The transverse-field Ising model on an 8-site fragment of the honeycomb lattice, at Γ = 2

With Pauli matrices on 8 sites, H = C − Γ Σ Xᵢ and C = Σ J ZᵢZⱼ over 8 bonds:
J = 1 on 1–2, 1–3, 2–4, 3–5, 4–6, 5–6, 5–7, 6–8
Bound the lowest energy E₀.

Bounds are rounded outwards (lower ones down, upper ones up), and the values g(b) are rounded down before they are summed. Errors come from the printed bounds.

C is least, −8, in 2 configurations, such as {2,3,6,7} down. So −8 − 8×2 = −24 ≤ E₀ ≤ −16, the energy with every X = 1. Give each site half of its bonds' energy, of size at most ½Σ|J|. Xᵢ anticommutes with that, so E₀ ≥ −2×√(2² + 0.5²) − 4×√(2² + 1²) − 2×√(2² + 1.5²) ≥ −18.068.

No off-diagonal element is positive, so E₀ ≥ min Hψ/ψ over configurations, for any ψ > 0 (Barta). Take ψ = r^(C/2) with r = 0.789. If flipping site i raises C by 2bᵢ, then Hψ/ψ = Σ g(bᵢ) with g(b) = −b/2 − 2×0.789ᵇ, which is at least −2.483 at b = 3, −2.246 at 2, −2.078 at 1, −2 at 0, −2.035 at −1, −2.213 at −2, −2.572 at −3. The worst configuration at each value of C:
C | configurations | down spins of the worst | Hψ/ψ
−8 | 2 | {2,3,6,7} | 2g(3) + 4g(2) + 2g(1) ≥ −18.106
−6 | 4 | {1,4,5} | g(3) + 4g(2) + 2g(1) + g(−1) ≥ −17.658
−4 | 32 | {3,6,7} | 2g(3) + g(2) + 2g(1) + 2g(0) + g(−2) ≥ −17.581
−2 | 60 | {2,3,7} | 3g(2) + 2g(1) + g(0) + g(−1) + g(−3) ≥ −17.501
0 | 60 | {2,3} | 3g(2) + g(0) + 3g(−1) + g(−3) ≥ −17.415
2 | 60 | {3,7} | g(2) + 2g(1) + g(0) + g(−1) + 2g(−2) + g(−3) ≥ −17.435
4 | 32 | {1} | g(2) + 2g(0) + 2g(−1) + g(−2) + 2g(−3) ≥ −17.673
6 | 4 | {7} | g(1) + 2g(−1) + 4g(−2) + g(−3) ≥ −17.572
8 | 2 | {} | 2g(−1) + 4g(−2) + 2g(−3) ≥ −18.066
So Barta's bound is E₀ ≥ −18.106.

The eigenvector certifies −17.03324 ≤ E₀ ≤ −17.03323. It has mean X ≈ 0.93, and weight ≈ 0.064 on the 2 minima of C. Optimized Barta and Rayleigh bounds, with sizes counted after symmetry, and errors from that upper end relative to the 1.03323 that it gains below −16:
  log ψ ∝ C (1 parameter): −18.092 (102%) and −17.006 (2.6%)
  a weight per bond (5 parameters): −18.001 (94%) and −17.007 (2.5%)
  + ZᵢZⱼ at distance 2 (10 parameters): −17.268 (23%) and −17.0309 (0.23%)
  + all ZᵢZⱼ (16 parameters): −17.113 (7.7%) and −17.03299 (0.023%)
  + any function of each bᵢ (17 parameters): −17.075 (4.0%) and −17.03313 (<0.01%)
Minimizing ⟨H⟩ subject only to ⟨O†O⟩ ≥ 0 needs no enumeration. It gives −17.083 (4.8%; 52 moments) with O spanned by 1 and single Paulis, −17.083 (4.8%; 87 moments) with bond ZZ too and −17.0349 (0.16%; 392 moments, 0.1 s) with all bond strings.

The two simple lower bounds at other fields, each retuned:
Γ | anticommutation ≥ | r | Barta ≥ | E₀ ≤
0.25 | −8.29 | 0.39 | −8.38 | −8.14
1 | −11.50 | 0.654 | −11.58 | −10.37
3 | −25.45 | 0.85 | −25.46 | −24.67
10 | −80.45 | 0.9513 | −80.46 | −80.20